Density-matrix bounds for HCAs as As–C–H bends, (8e, 8o)

The model geometry is linear, with these bond lengths in Å: C–As 1.64; C–H 1.09. From there the angle As–C–H is set to θ = 90°, 105°, 120°, 135°, 150°, 165° and 180°. At each point H is the Coulomb Hamiltonian of 8 electrons in the 8 natural orbitals of a ¹A′ CASSCF/def2-SVP solution, with 16 inner orbitals (12 a′, 4 a″) kept full. This finite model is defined by its integrals in double precision, and its lower bounds say nothing about the continuum.

Orbitals at 165° (Cs labels; main atomic weights):
1 (a′): σ(C–H); H 1s 41%, C 2s 31%
2 (a′): σ(C–As); As 4p 44%, C 2p 32%
3 (a″): π(C–As); As 4p 50%, C 2p 49%
4 (a′): in-plane π(C–As); As 4p 49%, C 2p 49%
5 (a′): in-plane π*(C–As); As 4p 49%, C 2p 49%
6 (a″): π*(C–As); C 2p 50%, As 4p 49%
7 (a′): σ*(C–As, C–H); C 2s 39%, As 4p 35%
8 (a′): σ*(C–As, C–H); H 1s 44%, C 2p 37%

E(θ) is H's lowest singlet eigenvalue, in millihartree (mEh) from −2272.257 hartree. The correlation energy will mean its depth below the restricted Hartree–Fock solution of H that is reached from Φ, the closed-shell determinant of these orbitals with most weight in that state. How do the lower bounds hold up along this path, and do MP2 or coupled cluster fall below them?

Energy bounds are rounded outwards (lower ones down, upper ones up), and MP2, CCSD and CCSD(T) energies towards E. The bounds' gaps, and the percentages that follow, come from the printed numbers.

⟨H⟩ is linear in the one- and two-electron density matrices (the moments), so its minimum under conditions that every state obeys is a lower bound, here certified in interval arithmetic. The minimizing moments are called the optimum. With annihilators a, occupations n = a†a and their total N, ⟨B†B⟩ ≥ 0 for any linear combination B of monomials aa (D), a†a† (Q) or a†a (G). For aaa (T1) or a†aa (T2), the three-electron terms cancel in ⟨B†B + BB†⟩ ≥ 0. The moments are spin-invariant, and obey the sum rules ⟨X(N − 8)⟩ = ⟨XS_z⟩ = 0 for X = 1 or a†a.

Full CI gives the trial state Ψ (¹A′), which is numerically exact, so the gaps below are the lower bounds' own slack.
θ | natural occupations | weight of Φ | correlation energy | E ≤
90° | 1.98 1.97 1.92 1.89 0.11 0.09 0.03 0.02 | 0.88 | 131 | −62.171
105° | 1.98 1.97 1.91 1.87 0.13 0.09 0.03 0.02 | 0.88 | 137 | −85.596
120° | 1.98 1.97 1.91 1.88 0.12 0.09 0.03 0.02 | 0.88 | 138 | −104.436
135° | 1.98 1.97 1.91 1.89 0.11 0.09 0.03 0.02 | 0.88 | 137 | −118.651
150° | 1.98 1.97 1.91 1.90 0.10 0.09 0.03 0.02 | 0.89 | 135 | −128.565
165° | 1.98 1.97 1.91 1.91 0.09 0.09 0.03 0.02 | 0.89 | 134 | −134.435
180° | 1.98 1.97 1.91 1.91 0.09 0.09 0.03 0.02 | 0.89 | 133 | −136.383

Lower bounds, with each gap as a share of the correlation energy:
θ | DQ | DQG | DQG+T1 | DQG+T1+T2
90° | −904 (643%) | −82.7 (16%) | −69.78 (5.8%) | −63.342 (0.89%)
105° | −901 (595%) | −105.02 (14%) | −92.85 (5.3%) | −86.841 (0.91%)
120° | −895 (573%) | −123.07 (14%) | −111.31 (5.0%) | −105.692 (0.91%)
135° | −892 (564%) | −136.71 (13%) | −125.19 (4.8%) | −119.887 (0.90%)
150° | −892 (566%) | −146.22 (13%) | −134.88 (4.7%) | −129.769 (0.89%)
165° | −893 (566%) | −151.83 (13%) | −140.61 (4.6%) | −135.611 (0.88%)
180° | −894 (570%) | −153.68 (13%) | −142.51 (4.6%) | −137.549 (0.88%)
mean seconds | 0.2 | 0.4 | 0.8 | 5.6

Next is the DQG optimum, uncertified. An eigenvalue is the least value of a condition's mean square over B with coefficients of norm 1 (– if above −10⁻⁵).
θ | DQG gap | largest difference from Ψ's occupations | T1 eigenvalue | T2 eigenvalue | gap closed by T1
90° | 20.529 | 0.018 | −0.015 | −0.021 | 63%
105° | 19.424 | 0.019 | −0.014 | −0.019 | 63%
120° | 18.634 | 0.019 | −0.013 | −0.017 | 63%
135° | 18.059 | 0.018 | −0.012 | −0.016 | 64%
150° | 17.655 | 0.015 | −0.011 | −0.015 | 64%
165° | 17.395 | 0.014 | −0.011 | −0.014 | 65%
180° | 17.297 | 0.013 | −0.010 | −0.014 | 65%

At 90°, where the DQG gap is largest in mEh, Ψ has the leading weights |22220000⟩ 0.884, |22202000⟩ 0.030, |22111100⟩ 0.025 (digits are occupations of that point's natural orbitals, in order). The DQG optimum violates T1, for example on orbitals 4 [in-plane π(C–As)], 5 [in-plane π*(C–As)] and 6 [π*(C–As)]. Take B₁ = a₆↓a₅↑a₄↑ and B₂ = a₆↑a₅↑a₄↓ (braces are anticommutators).
rounded mean of | Ψ | DQG
{B₁†, B₁} = n₄↑n₅↑n₆↓ + (1−n₄↑)(1−n₅↑)(1−n₆↓) = 1 − n₄↑ − n₅↑ − n₆↓ + n₄↑n₅↑ + n₄↑n₆↓ + n₅↑n₆↓ | 0.0075 | 0.0065
{B₂†, B₂} = n₄↓n₅↑n₆↑ + (1−n₄↓)(1−n₅↑)(1−n₆↑) | 0.0077 | 0.0009
{B₁†, B₂} = [n₅↑ + (1−n₅↑)]a†₄↑a†₆↓a₆↑a₄↓ = a†₄↑a†₆↓a₆↑a₄↓ | 0.0038 | 0.0076
In the last column the cross term's size exceeds the Cauchy–Schwarz limit √(0.0065×0.0009) = 0.0024. For B = B₁ − B₂, ⟨B†B + BB†⟩ = 0.0065 + 0.0009 − 2×0.0076 = −0.0078, against 0.0076 in Ψ. Alone, this 2×2 block gains next to nothing.

That optimum also violates T2, for example on orbitals 3 [π(C–As)], 4 [in-plane π(C–As)] and 6 [π*(C–As)]. Take B₁ = a†₆↓a₆↑a₃↑ and B₂ = a†₄↓a₄↑a₃↑.
rounded mean of | Ψ | DQG
{B₁†, B₁} = n₃↑n₆↑(1−n₆↓) + (1−n₃↑)(1−n₆↑)n₆↓ = n₆↓ + n₃↑n₆↑ − n₃↑n₆↓ − n₆↑n₆↓ | 0.0079 | 0.0079
{B₂†, B₂} = n₃↑n₄↑(1−n₄↓) + (1−n₃↑)(1−n₄↑)n₄↓ | 0.0078 | 0.0010
{B₁†, B₂} = [n₃↑ + (1−n₃↑)]a†₄↓a†₆↑a₆↓a₄↑ = a†₄↓a†₆↑a₆↓a₄↑ | 0.0038 | 0.0076
In the last column the cross term's size exceeds the Cauchy–Schwarz limit √(0.0079×0.0010) = 0.0028. For B = B₁ − B₂, ⟨B†B + BB†⟩ = 0.0079 + 0.0010 − 2×0.0076 = −0.0063, against 0.0081 in Ψ. Alone, this 2×2 block gains next to nothing.

At 165°, Ψ has the leading weights |22220000⟩ 0.892, |22111100⟩ 0.023, |22202000⟩ 0.023. The DQG optimum violates T1, for example on orbitals 1 [σ(C–H)], 2 [σ(C–As)] and 7, 8 [σ*(C–As, C–H)]. Take B₁ = a₈↑a₇↑a₁↑ and B₂ = a₈↑a₇↑a₂↑.
rounded mean of | Ψ | DQG
{B₁†, B₁} = n₁↑n₇↑n₈↑ + (1−n₁↑)(1−n₇↑)(1−n₈↑) = 1 − n₁↑ − n₇↑ − n₈↑ + n₁↑n₇↑ + n₁↑n₈↑ + n₇↑n₈↑ | 0.0022 | 0.0032
{B₂†, B₂} = n₂↑n₇↑n₈↑ + (1−n₂↑)(1−n₇↑)(1−n₈↑) | 0.0019 | 0.0000
{B₁†, B₂} = [n₇↑n₈↑ − (1−n₇↑)(1−n₈↑)]a†₁↑a₂↑ = −(1 − n₇↑ − n₈↑)a†₁↑a₂↑ | −0.0015 | −0.0039
In the last column B₂ has a mean square of about zero, which by Cauchy–Schwarz leaves no room for such a cross term. For B = B₁ + B₂, ⟨B†B + BB†⟩ = 0.0032 + 0.0000 − 2×0.0039 = −0.0046, against 0.0011 in Ψ. Alone, this 2×2 block gives E ≥ −151.34, closing 2.8% of the gap.

That optimum also violates T2, for example on orbitals 4 [in-plane π(C–As)], 5 [in-plane π*(C–As)] and 6 [π*(C–As)]. Take B₁ = a†₆↑a₅↑a₄↑ and B₂ = a†₆↓a₅↑a₄↓.
rounded mean of | Ψ | DQG
{B₁†, B₁} = n₄↑n₅↑(1−n₆↑) + (1−n₄↑)(1−n₅↑)n₆↑ = n₆↑ + n₄↑n₅↑ − n₄↑n₆↑ − n₅↑n₆↑ | 0.0068 | 0.0057
{B₂†, B₂} = n₄↓n₅↑(1−n₆↓) + (1−n₄↓)(1−n₅↑)n₆↓ | 0.0099 | 0.0041
{B₁†, B₂} = −[n₅↑ + (1−n₅↑)]a†₄↑a†₆↓a₆↑a₄↓ = −a†₄↑a†₆↓a₆↑a₄↓ | −0.0039 | −0.0075
In the last column the cross term's size exceeds the Cauchy–Schwarz limit √(0.0057×0.0041) = 0.0048. For B = B₁ + B₂, ⟨B†B + BB†⟩ = 0.0057 + 0.0041 − 2×0.0075 = −0.0052, against 0.0089 in Ψ. Alone, this 2×2 block gives E ≥ −151.79, closing 0.2% of the gap.

At 180°, Ψ has the leading weights |22220000⟩ 0.893, |22111100⟩ 0.023, |22022000⟩ 0.022. The DQG optimum violates T1, for example on orbitals 1 [σ(C–H)], 2 [σ(C–As)] and 7, 8 [σ*(C–As, C–H)]. Take B₁ = a₈↑a₇↑a₁↑ and B₂ = a₈↑a₇↑a₂↑.
rounded mean of | Ψ | DQG
{B₁†, B₁} = n₁↑n₇↑n₈↑ + (1−n₁↑)(1−n₇↑)(1−n₈↑) = 1 − n₁↑ − n₇↑ − n₈↑ + n₁↑n₇↑ + n₁↑n₈↑ + n₇↑n₈↑ | 0.0020 | 0.0026
{B₂†, B₂} = n₂↑n₇↑n₈↑ + (1−n₂↑)(1−n₇↑)(1−n₈↑) | 0.0023 | 0.0009
{B₁†, B₂} = [n₇↑n₈↑ − (1−n₇↑)(1−n₈↑)]a†₁↑a₂↑ = −(1 − n₇↑ − n₈↑)a†₁↑a₂↑ | −0.0016 | −0.0044
In the last column the cross term's size exceeds the Cauchy–Schwarz limit √(0.0026×0.0009) = 0.0015. For B = B₁ + B₂, ⟨B†B + BB†⟩ = 0.0026 + 0.0009 − 2×0.0044 = −0.0053, against 0.0011 in Ψ. Alone, this 2×2 block, the better of two tried, gives E ≥ −153.09, closing 3.4% of the gap.

MP2, CCSD (iterated from the CISD amplitudes) and CCSD(T) are floating-point values for the same H, on the restricted Hartree–Fock solution that Φ relaxes to.
θ | HOMO–LUMO gap (hartree) | MP2 | CCSD | CCSD(T)
90° | 0.46 | −46.0 | −58.3 | −60.83
105° | 0.45 | −71.7 | −81.9 | −83.97
120° | 0.46 | −94.0 | −101.2 | −102.56
135° | 0.48 | −110.7 | −115.7 | −116.68
150° | 0.51 | −121.9 | −125.8 | −126.61
165° | 0.53 | −128.3 | −131.8 | −132.51
180° | 0.53 | −130.4 | −133.7 | −134.48
All the values shown lie above the upper bounds, and so above E.

One point's lower bound and another's upper bound enclose E(90°) − E(180°), which the trial energies put at 74.212.
conditions | at least | at most | width over that
DQG | −82.7 − (−136.383) = 53.683 | −62.171 − (−153.68) = 91.509 | 51%
DQG+T1 | −69.78 − (−136.383) = 66.603 | −62.171 − (−142.51) = 80.339 | 19%
DQG+T1+T2 | −63.342 − (−136.383) = 73.041 | −62.171 − (−137.549) = 75.378 | 3.1%
DQG+T1+T2 proves that 180° is the lowest of these points in this orbital space, whereas DQG+T1 cannot rule out 165°.